Quadrupole sum rules for the m = 1 state of planar hydrogen, and the bounds that they give

In atomic units and the continuum, H = −½∇² − 1/r in the plane, and ψ is its nodeless state with m = 1, of energy E = −2/9. The operator W = (x + iy)² raises its angular momentum by 2. Let w be the weights of the normalized Wψ on the levels of H, continuum included, and ω their energies above E, in units of 2|E|. From the sums t_k = Σw/ωᵏ, bound this channel's mean excitation energy I, defined by t₋₁ ln I = Σwω ln ω; and P = Σwω/(ω² − ν²), this channel's part of the response at the real frequency ν = 1/3. Bounds are rounded outwards. Widths are taken from the printed bounds; other table entries, intermediate steps and diagnostics use unrounded values.

With s = 2r/3, the reduced radial function of Wψ is g = s^(7/2) e⁻ˢ, with the moments ⟨s⁻²⟩ = 2/21, ⟨s⁻¹⟩ = 2/7, ⟨s⟩ = 4, ⟨s²⟩ = 18 and ⟨s³⟩ = 90. In its channel, K = (H − E)/(2|E|) acts as K sʲg = [(j + 2)sʲ⁻¹ − ½j(j + 6)sʲ⁻²]g. Its lowest levels are ω₁ = ½(1 − (3/7)²) = 20/49 and ω₂ = ½(1 − (1/3)²) = 4/9, and the continuum starts at ½. Since Kg = 2g/s, t₋₁ = 4/7 and t₋₂ = 8/21.

Inverse powers stay polynomial (Dalgarno–Lewis). Matching from the top power down gives K⁻¹g = (7/12 + s/3)g, K⁻²g = (35/48 + 5s/12 + s²/12)g and K⁻³g = (1127/960 + 161s/240 + 77s²/480 + s³/60)g. So t₁ = 7/12 + 4/3 = 23/12, t₂ = ‖K⁻¹g‖²/‖g‖² = 49/144 + 14/9 + 2 = 187/48, and likewise t₃ = 1583/192, t₄ = 13795/768 and t₅ = 614203/15360. All sums to t₁₈ take 30 ms in exact arithmetic. They are moments in u = 1/ω, which lies between 0 and 49/20. Gauss's rule with k free nodes matches 2k moments, and Radau's, with one more node fixed, matches 2k + 1. If a function's next derivative keeps one sign, so does the error of either.

For I, −ln u has positive even derivatives, so Gauss's rule for the weights wω is too low. Those of −u ln u are negative, so the rule for wω² is too high. One node each gives t₋₁/t₀ = 4/7 ≤ I ≤ t₋₂/t₋₁ = 2/3. Two nodes are the roots of 7/3 − 13u/4 + u² and of 7/4 − 35u/12 + u². They put 0.2213 at 1.071 and 0.3501 at 2.179 in the first case, and 0.1775 at 0.8445 and 0.2034 at 2.072 in the second.
k | last sum used | lower | upper | width/I
1 | t₀ | 0.571 | 0.667 | 16%
2 | t₂ | 0.6042 | 0.6108 | 1.1%
3 | t₄ | 0.6074 | 0.6086 | 0.20%
4 | t₆ | 0.60803 | 0.60832 | 0.048%
5 | t₈ | 0.608171 | 0.608259 | 0.014%
6 | t₁₀ | 0.608212 | 0.608245 | 0.0054%
The closed-form spectrum gives I = 0.608237 to six digits (uncertified).

P is the integral of v/(1 − v/9) over v = u², with weights wω whose moments are t₋₁, t₁, t₃, …; these rules are its Padé approximants. The mean is t₁/t₋₁ = 161/48, and the function is convex, so P ≥ (23/12)/(1 − 161/432) = 828/271 ≈ 3.055. The variance of v is 3661/1152. All derivatives are positive, so a node at the end, 1/ω₁² = 2401/400, gives an upper bound. It takes the share 0.31182 and leaves the rest at 2.1542, so P ≤ (4/7)(0.31182×18.023 + 0.68818×2.8320) ≈ 4.33.
k | last sum used | Gauss | Radau | width/P
1 | t₃ | 3.05 | 4.33 | 31%
2 | t₇ | 3.97 | 4.09 | 2.9%
3 | t₁₁ | 4.0689 | 4.0767 | 0.19%
4 | t₁₅ | 4.07564 | 4.07609 | 0.011%
The closed-form spectrum gives P = 4.07606 to six digits (uncertified).